Rydberg blockade on a 9-site patch of the triangular lattice, at detuning Δ = 1

9 atoms sit on a triangular grid of spacing 1:
 1   2   3
   4   5   6
 7   8   9
A radius of 1.3 blockades 16 pairs: 1–2, 1–4, 2–3, 2–4, 2–5, 3–5, 3–6, 4–5, 4–7, 4–8, 5–6, 5–8, 5–9, 6–9, 7–8, 8–9. No such pair may be doubly excited. In units of half the Rabi frequency, H = −Σ σˣᵢ − Δk on the allowed configurations, where k counts excited atoms and Δ = 1. Bound the lowest energy E₀.

Bounds, including those on Hψ/ψ, ⟨k⟩ and the cliques' levels, are rounded outwards (lower ones down, upper ones up). Widths come from the printed bounds.

Keeping the blockade only inside the cliques {1,2}, {3,5,6}, {4,7,8}, {9} enlarges the space, which can only lower the energy. Each clique is then a superatom whose drive grows as √size, with lowest level −(1 + √(1 + 4×3))/2 > −2.303, −(1 + √(1 + 4×2))/2 = −2 and −(1 + √(1 + 4×1))/2 > −1.619, so E₀ ≥ −2×2.303 − 2 − 1.619 = −8.225.

Off-diagonal elements are ≤ 0, so E₀ ≥ min Hψ/ψ for any ψ > 0 (Barta). The N(k) configurations with k excitations leave at most F(k) atoms free to be excited. Take ψ = 0.92ᵏ. Then Hψ/ψ (last column) is lowest for an excited set that leaves the most free:
k | N | such a set | its free atoms | F | −k/0.92 − k − 0.92F ≥
0 | 1 | {} | {1…9} | 9 | −8.28
1 | 9 | {1} | {3,5…9} | 6 | −7.61
2 | 20 | {1,7} | {3,5,6,9} | 4 | −7.86
3 | 12 | {1,3,7} | {9} | 1 | −7.19
4 | 1 | {1,3,7,9} | {} | 0 | −8.35
So this ψ gives E₀ ≥ −8.35. From above, ψ = 0.95ᵏ weights the rows by N×0.9025ᵏ ≈ 1, 8.12, 16.3, 8.82, 0.663. The unrounded weights give ⟨k⟩ ≥ 2.000, so E₀ ≤ −(1 + 2/0.95)⟨k⟩ ≤ −6.21.

Now let ψ be any function of k. Barta gives E₀ ≥ −7.63 if every ratio r(k) = ψ(k+1)/ψ(k) has F(k)r(k) ≤ 7.63 − k − k/r(k−1). Rounding each down:
  r(0) = 7.63/9 → 0.847
  r(1) = (7.63 − 1 − 1/0.847)/6 → 0.908
  r(2) = (7.63 − 2 − 2/0.908)/4 → 0.856
  r(3) = (7.63 − 3 − 3/0.856)/1 → 1.125
and finally 7.63 − 4 − 4/1.125 ≈ 0.074 ≥ 0. This is a tridiagonal eigenproblem with squared off-diagonals (k+1)F(k) = 9, 12, 12, 4. Rayleigh's upper bound replaces F(k) by its mean (k+1)N(k+1)/N(k), giving 9, 2²×20/9 ≈ 8.89, 3²×12/20 ≈ 5.40, 4²×1/12 ≈ 1.33.

Or each excited atom brings its own factor:
atoms | neighbours | factor | true occupation ≈
1, 7 | 1: {2,4} | 1.17 | 0.62
3, 9 | 3: {2,5,6} | 1.17 | 0.55
6 | 6: {3,5,9} | 0.68 | 0.05
2, 8 | 2: {1,3,4,5} | 0.68 | 0.04
4 | 4: {1,2,5,7,8} | 0.37 | 0.02
5 | 5: {2,3,4,6,8,9} | 0.37 | 0.02
Of the 43 configurations, none is worse than the first of these three:
  none excited, all free: −4×1.17 − 3×0.68 − 2×0.37 ≥ −7.460
  {1,3,7,9} excited, none free: −4 − 4/1.17 ≥ −7.419
  {3,4,9} excited, none free: −3 − 2/1.17 − 1/0.37 ≥ −7.413
So E₀ ≥ −7.460, against −8.35 with one factor.

Barta's and Rayleigh's bounds, each optimized separately, with parameters counted after symmetry and widths relative to the 2.7141 that driving provably gains below −4:
  ψ(k), from the two tridiagonal eigenvalues (4 parameters): [−7.6201, −6.2928], 49%
  a factor per excited atom (6 parameters): [−7.4311, −6.6921], 27%
  × a function of k (9 parameters): [−6.9850, −6.7021], 10%
  × a factor per free atom (14 parameters): [−6.7566, −6.7133], 1.6%
  × pair factors at distance 2 in the blockade graph (21 parameters): [−6.7338, −6.7136], 0.74%
  eigenvector (all 43 configurations): [−6.7142, −6.7141]

Eigenvectors also give E₀ ≥ −6.1239 at Δ = 0.75 and −7.3773 at 1.25. By concavity in Δ, the ground state's ⟨k⟩ lies between 4(6.7141 − 6.1239) = 2.3608 and 4(7.3773 − 6.7141) = 2.6528.